An exciton in one subband of a thick well in a magnetic field

The attraction v is the mean of 1/√(r² + z²) over a Gaussian separation z with standard deviation w = 0.1. In excitonic units the relative motion in the continuum plane has H = −½∇² + V, with V = −v + 0.125r² for equal masses and zero pseudomomentum in a field B = 1. Enclose E, the second level with angular momentum m = 2.

Bounds are rounded outwards (lower ones down, upper ones up), and coefficients so as to lower each tangent and raise the parabola. Gaps and percentages come from the printed numbers.

On radial functions, with measure r dr, H = −½(d²/dr² + (1/r)d/dr) + 2/r² + V. Near 0, v ≈ 7.979 ln(0.2119/r), and far out v ≈ 1/r − 0.005/r³. Since V ≥ −1/r, the Coulomb level with one node, n = 7/2, gives E ≥ −1²/(2·3.5²) = −2/49. V is convex in 1/r, so it lies above its tangent at r = 2.5, 2.343 − 4.904/r. Hence E ≥ 2.343 − 4.904²/(2·3.5²) ≥ 1.361. V is concave in r², so it lies below the parabola −0.499 + 0.1435r² that touches at r = 3. Its frequency is ω = √0.287, so E ≤ −0.499 + 5ω ≤ 2.18.

Some values, each from the unrounded v:
r | r·v | V | tangent | parabola
0.08 | 0.737 | −9.21 | −59.0 | −0.498
0.3 | 0.954 | −3.17 | −14.0 | −0.486
0.7 | 0.990 | −1.35 | −4.66 | −0.429
1 | 0.995 | −0.870 | −2.56 | −0.356
2 | 0.999 | 6.22e-4 | −0.109 | 0.0750
3 | 0.999 | 0.792 | 0.708 | 0.793
4 | 1.00 | 1.75 | 1.12 | 1.80
7 | 1.00 | 5.98 | 1.64 | 6.53
10 | 1.00 | 12.4 | 1.85 | 13.9

Temple's E ≥ ⟨H⟩ − variance/(ρ − ⟨H⟩) needs a floor ρ under all but two levels of m = 2. The tangent at r = 2.9, with n = 9/2, gives 3.153 − 7.096²/(2·4.5²) ≥ 1.909, which is below E. Counting nodes in a staircase below V gives ρ = 3.04.

Lehmann's and Ritz's bounds from r² (1 + αr)exp(−αr), with a geometric sequence of α chosen afresh in each row. The moments (uncertified) are Ritz's, and the variance is that of the mixture with the highest Temple bound. Gaps are relative to the last ⟨v⟩.
functions | first α | ratio | ⟨r⟩ | ⟨v⟩ | variance | lower | upper | gap/⟨v⟩ | seconds, given the α
2 | 1.4 | 1.5 | 2.91 | 0.513 | 0.59 | 1.50 | 2.28 | 1.7 | 0.01
3 | 1.7 | 1.3 | 2.88 | 0.468 | 0.22 | 1.90 | 2.14 | 0.52 | 0.01
4 | 2 | 1.2 | 2.85 | 0.461 | 0.082 | 2.004 | 2.083 | 0.17 | 0.02
6 | 1 | 1.3 | 2.78 | 0.467 | 0.049 | 2.024 | 2.066 | 0.092 | 0.02
9 | 1 | 1.2 | 2.81 | 0.459 | 0.016 | 2.0506 | 2.0572 | 0.014 | 0.03
13 | 1 | 1.2 | 2.80 | 0.459 | 5.8e-4 | 2.05555 | 2.05588 | 7.2e-4 | 0.04
18 | 0.7 | 1.2 | 2.80 | 0.459 | 7.1e-5 | 2.055801 | 2.055856 | 1.2e-4 | 0.05

So 2.055801 ≤ E ≤ 2.055856. Half of the variance comes from r < 3.0 with two functions, and from r < 3.7 with 18. Relative to ⟨v⟩, the earlier lower bounds fall short of the best upper one by 457% (Coulomb) and 151% (tangent).

Some low levels:
m, level | tangent | parabola | lower | upper
0, 1 | −1.786 | −0.386 | −1.33474 | −1.33433
1, 1 | 0.101 | 0.467 | 0.30137 | 0.30139
0, 2 | 0.101 | 1.0785 | 0.6100 | 0.6112
2, 1 | 0.779 | 1.0785 | 1.00678 | 1.00680
1, 2 | 0.779 | 1.64 | 1.42397 | 1.42414
0, 3 | 0.779 | 2.18 | 1.7709 | 1.7740
So 2p lies at least 0.308 below 2s.